Levels of a potential that changes its power in two dimensions, bounded by its classical partition function

In the continuum in two dimensions, H = −∇² + V(r) (ħ = 1, mass ½), with V(r) = 30√(1 + r). Bound the lowest level E for |m| = 0, 1, 2, 3, 4, 8 and 10, from integrals of the Boltzmann factor e^(−tV). Errors, in brackets, are relative to the kinetic energy.

Bounds are rounded outwards (lower ones down, upper ones up). Errors come from the printed numbers, unless stated otherwise.

Dividing out r^|m| makes each of these levels a ground state in D = 2 + 2|m| dimensions. There the classical partition function is Z = cJ/t^(D/2), with J = ∫r^(D−1) e^(−tV) dr and c = 2^(1−D)/Γ(D/2). Golden–Thompson gives e^(−tE) ≤ Z for every t (Symanzik's bound). One can instead bound the kinetic energy by the density's entropy (log-Sobolev), and then use Gibbs' variational principle. That raises the bound to E ≥ (D ln(e/2) − ln Z)/t, which is exact for an oscillator. For comparison, Hardy's inequality gives E ≥ min[V + 0.25(D − 2)²/r²]. From above, ψ = e^(−tV/2) has the energy ⟨V⟩ + 0.25t²⟨V′²⟩, where V′ = 15/√(1 + r). Integrals are enclosed in interval arithmetic, and errors are measured from the middle of a validated node count's interval.

For m = 0, D = 2, c = 1/2 and 39.695 < E < 39.696, with a kinetic energy near 2.99.
- Symanzik, at t = 0.41: J ≈ 1.521×10⁻⁷ and ln Z ≈ −15.500, so E ≥ 37.80 (63%).
- Log-Sobolev, at t = 0.35: J ≈ 1.312×10⁻⁶, so tE is at least about 0.614 + 13.187, and E ≥ 39.43 (8.9%). Numerically, Gibbs' step causes 83% of the unrounded error.
- The trial state, at t = 0.31: ⟨V⟩ ≈ 37.383 and ⟨V′²⟩ ≈ 152.05, so E ≤ 41.04 (45%).

The log-Sobolev bound in the other sectors:
|m| | c | t | J | ln Z | lower
1 | 1/8 | 0.44 | 1.208×10⁻⁸ | −18.669 | 45.21 (6.1%)
2 | 1/64 | 0.52 | 3.250×10⁻¹⁰ | −24.044 | 49.77 (4.8%)
3 | 1/768 | 0.59 | 1.931×10⁻¹¹ | −29.204 | 53.65 (3.9%)
4 | 1/12288 | 0.65 | 2.356×10⁻¹² | −34.037 | 57.08 (3.3%)
8 | 1/5284823040 | 0.86 | 1.209×10⁻¹⁴ | −53.077 | 68.13 (2.2%)
10 | 1/7610145177600 | 0.95 | 3.805×10⁻¹⁵ | −62.299 | 72.68 (1.8%)

The other two lower bounds, the trial state's upper bound, and the true level with its uncertified kinetic energy:
|m| | Hardy | Symanzik | trial state | E between | ⟨T⟩
1 | 40.65 (104%) | 42.65 (61%) | 46.74 (27%) | 45.496 and 45.497 | 4.66
2 | 46.29 (64%) | 46.49 (60%) | 51.22 (20%) | 50.052 and 50.053 | 5.90
3 | 50.74 (46%) | 49.78 (60%) | 55.03 (16%) | 53.922 and 53.923 | 6.93
4 | 54.54 (36%) | 52.70 (59%) | 58.40 (14%) | 57.339 and 57.340 | 7.81
8 | 66.3 (20%) | 62.1 (60%) | 69.27 (8.7%) | 68.361 and 68.362 | 10.5
10 | 71.1 (15%) | 66.0 (59%) | 73.75 (7.4%) | 72.892 and 72.893 | 11.6

Hardy beats Symanzik for |m| = 3, 4, 8 and 10, but never beats log-Sobolev here.